7 repelling beads joined by 11 springs

Classical beads a to g move in a plane. Each of the springs ab, af, ag, bc, bd, be, bf, bg, cd, ce, de has the energy r²/2, and each of the 21 pairs of beads adds 1/r², r being their distance. Springs can cross. Enclose the lowest energy E₀.

Bounds are rounded outwards (lower ones down, upper ones up), the best c down, and energies in other dimensions up. Unless stated otherwise, gaps come from the printed bounds.

For any w > 0, 1/r² ≥ m(w) − wr²/2 with m = √(2w), and equality at w = 2/r⁴. Giving each pair a weight w leaves Σ m(w) plus a quadratic form in the positions, with the matrix Ω = L − L(w), where L is the springs' graph Laplacian and L(w) that of the weights. So Ω ⪰ 0 proves E₀ ≥ Σ m(w).

Equal weights. The degrees are 3, 6, 3, 3, 3, 2, 2, and det(λ − L) = λ(λ − 1)(λ − 2)(λ − 4)³(λ − 7). Its lowest nonzero root, 1, must cover the eigenvalue 7w of L(w), so w = 0.1428 (rounded down) and E₀ ≥ 11.22.

Paths. There are 11, 10 pairs at graph distances D = 1, 2. Try w = c/D⁴. By Cauchy–Schwarz a pair's r² is at most D times the sum of r² along a shortest path, so it loads each spring there by c/D³, shared equally among such paths. The loads, divided by c, are
bf bg: 1 + (7/2)/8 = 1.4375
ab bc bd be: 1 + 3/8 = 1.375
af ag: 1 + (1/2)/8 = 1.0625
cd ce de: 1
Loads up to 1 keep Ω ⪰ 0, so c ≈ 0.6957. The unrounded c gives m ≈ 1.1795, 0.2949 and E₀ ≥ 15.92. Testing Ω directly allows c = 0.7272, for 16.28.

Free weights. E is convex in the Gram matrix of the beads, so its minimum in 6 dimensions is easy to find, and its unrounded distances give the best w, here rounded down.
pairs | D | r | w | m | r in 2D
ab | 1 | 1.305 | 0.689 | 1.1739 | 1.32
af ag cd ce de | 1 | 1.174 | 1.05 | 1.4491 | 1.04–1.37
bc bd be | 1 | 1.317 | 0.664 | 1.1524 | 1.18–1.74
bf bg | 1 | 1.370 | 0.567 | 1.0649 | 1.39
ac ad ae | 2 | 2.527 | 0.049 | 0.3130 | 2.38–3.06
cf cg df dg ef eg | 2 | 2.349 | 0.0657 | 0.3625 | 1.88–2.84
fg | 2 | 2.160 | 0.0919 | 0.4287 | 2.15
Ω has the diagonal 0.064, 2.185, 0.056, 0.056, 0.056, 0.094, 0.094, and exact elimination finds only the positive pivots 0.06, 0.674, 0.004, 0.003, 0.001, 0.001. So E₀ ≥ 17.54. Weights of 14 digits (<0.01 s) give 17.55, and with the best of 150 descents in 2D,
17.55 ≤ E₀ ≤ 18.12.

Relative to the upper bound, the gap is 38% with equal weights, 12% with paths, 10% with the best c and 3.1% with free weights. The relaxed optimum spans 4 dimensions (numerically), with Σx² = 6.93, 2.33, 0.690, 0.690 along its principal axes. The trial has Σx² = 8.12, 3.24. Of the gap, from unrounded values, 0.1% is the quadratic form Ω, and the tangents lose 99.9%, led by the rows of bc (43.0%), af (28.0%) and cf (23.7%). The best energies found in 1D (23.88) and in 3D (17.60) obey the same bound.